Stretching zero-point energy of difluoroacetyl fluoride

Consider the 6 bonds of difluoroacetyl fluoride (SMILES O=C(F)C(F)F), with the dihedral H–C–C–O near 115°, leaving out all other motion: 1 is C–F (1.352 Å, a = 2.07 Å⁻¹); 2 is C–C (1.534 Å, a = 1.87 Å⁻¹); 3 is C–O (1.179 Å, a = 2.27 Å⁻¹); 4 is C–F (1.340 Å, a = 2.24 Å⁻¹); 5 is C–F (1.341 Å, a = 2.08 Å⁻¹); 6 is C–H (1.106 Å, a = 1.95 Å⁻¹). With Δrᵢ a bond's extension and aᵢ its Morse parameter, let xᵢ = aᵢΔrᵢ ∈ ℝ, pᵢ = −i∂/∂xᵢ and yᵢ = 1 − exp(−xᵢ). Wilson's kinetic matrix and B3LYP/def2-SVP force constants, rounded and without couplings under 0.4%, give symmetric matrices g and f. In cm⁻¹, H = p·gp + y·fy, with

p·gp = 9.82(p₁² + p₂²) + 12.7p₃² + 11.5p₄² + 9.92p₅² + 68.9p₆² − 3.5p₁p₂ − 4.1p₁p₅ − 3.7p₁p₆ − 7.3p₂p₃ − 3.9p₂p₄ − 3.6(p₂p₅ + p₂p₆) − 7.8p₃p₄ − 3.8p₅p₆,
y·fy = 37200y₁² + 30100y₂² + 77600y₃² + 29900y₄² + 38800y₅² + 34200y₆² + 5000y₁y₂ + 1000(y₁y₃ + y₃y₅) + 1600y₁y₄ + 9400y₁y₅ + 2800(y₁y₆ + y₅y₆) + 4300(y₂y₃ + y₂y₅) + 3400y₂y₄ + 1300y₂y₆ + 13000y₃y₄ + 800y₄y₅ + 350y₄y₆.

Bound its lowest eigenvalue E. All claims are about this model, not about experiment.

Bounds, including any figure marked "at least", are rounded outwards (lower ones down, upper ones up); within lower bounds, ε and d·η/2 are rounded up, and the bonds' energies down. The percentages below come from the printed numbers.

Uncoupled, each bond would be a Morse oscillator with energy √(gᵢᵢfᵢᵢ) − gᵢᵢ/4, in all 601.949 + 541.220 + 989.559 + 583.512 + 617.920 + 1517.825 = 4851.985. Since |2gᵢⱼpᵢpⱼ| ≤ ε(gᵢᵢpᵢ² + gⱼⱼpⱼ²) for ε = |gᵢⱼ|/√(gᵢᵢgⱼⱼ), and likewise for f, paying for the cross terms leaves the shares (0.541, 0.057, 0.35, 0.493, 0.536, 0.785) of the gᵢᵢ and (0.727, 0.739, 0.8, 0.766, 0.752, 0.894) of the fᵢᵢ. So E ≥ 377.71 + 111.44 + 524.19 + 358.93 + 392.54 + 1272.43 = 3037.24, and with one quantum in bond 2 the next level is at least 3259.29.

Completing a square with any vector field F(x) gives p·gp ≥ div F − F·g⁻¹F. Take F = N(y − η) for a matrix N with diagonal d, so that div F = Σdᵢ(1 − yᵢ), and put η = f⁻¹d/2. What remains is a quadratic form, and

E ≥ tr N − d·η/2 whenever f − Nᵀg⁻¹N ⪰ 0.

For N = diag(471, 258.8, 682.5, 407.5, 477.4, 1428.1) that matrix has the pivots 11600, 20200, 22700, 8400, 8860, 2.16, and E ≥ 3725.3 − 19.54. The choice N = √(gf) makes the matrix vanish. Its trace is half the sum of the harmonic frequencies 822.6, 1115.0, 1237.2, 1266.0, 1996.7, 3065.8, which before their rounding is at least 4751.71. It has d = (588.23, 504.92, 967.20, 553.82, 604.59, 1532.96) and η = (0.00570, 0.00623, 0.00537, 0.00738, 0.00582, 0.0218), whose unrounded values give d·η/2 ≤ 26.35.

From above, take the product of exp(−bᵢ(1 − mᵢ)xᵢ + bᵢyᵢ), with b = (61.55, 55.36, 78.17, 50.99, 62.54, 22.28) and means ⟨y⟩ = m = (0.00585, 0.00681, 0.00547, 0.00786, 0.00597, 0.0218). Its energy is 2414.12 (kinetic) + 2414.08 (variances) + 27.23 (m·fm). Ritz's method multiplies it by polynomials in y. Each distance below is to the best opposite bound, 4725.36 or 4725.81, relative to the anharmonic correction 26.35.

method | bound | distance | time
N diagonal | ≥ 3705.76 | 3870% | 40 ms
N on bonds that meet (24 entries) | ≥ 4714.7 | 42% | 30 ms
N full (36 entries) | ≥ 4725.36 | 1.7% | 20 ms
degree 0 (1 function) | ≤ 4855.5 | 494% | 40 ms
degree 2 (28 functions) | ≤ 4738.4 | 49% | 50 ms
degree 4 (210 functions) | ≤ 4727.2 | 7.0% | 70 ms
degree 6 (924 functions) | ≤ 4725.95 | 2.2% | 90 ms
degree 8 (3003 functions) | ≤ 4725.81 | 1.7% | 200 ms

Temple's inequality cannot start, since 3259.29 is 1470 below the trial energy. So 4725.36 ≤ E ≤ 4725.81 for difluoroacetyl fluoride, and the uncoupled value is too high by at least 120.

Forcing some entries of N to zero, and maximizing its trace again, shows what the 5 kinds of pair with the largest |NᵢⱼNⱼᵢ| are worth; the loss is the fall in the lower bound. Couplings are relative to the geometric mean of the diagonal, and the correlation of the y's is the Ritz state's.

pairs | bonds | in g | in f | correlation | loss
(2,3) | C–C, C–O | −0.327 | 0.044 | −0.184 | 220
(3,4) | C–O, C–F | −0.323 | 0.135 | −0.228 | 160
(2,4) | C–C, C–F | −0.183 | 0.057 | −0.142 | 100
(2,5) | C–C, C–F | −0.182 | 0.063 | −0.125 | 74
(1,2) | C–F, C–C | −0.178 | 0.075 | −0.129 | 65

For other masses, recalculate the full N, and the Ritz value at degree 8 with b and m adapted to the new g. A deuteron on bond 6 makes g₆₆ = 37.12 and 4320.41 ≤ E ≤ 4320.88.

Gaps and ratios use the printed bounds unless stated. Intermediate decimals and uncertified values are each rounded from full precision. The final lower bound is that of the full N, kept to eight decimals.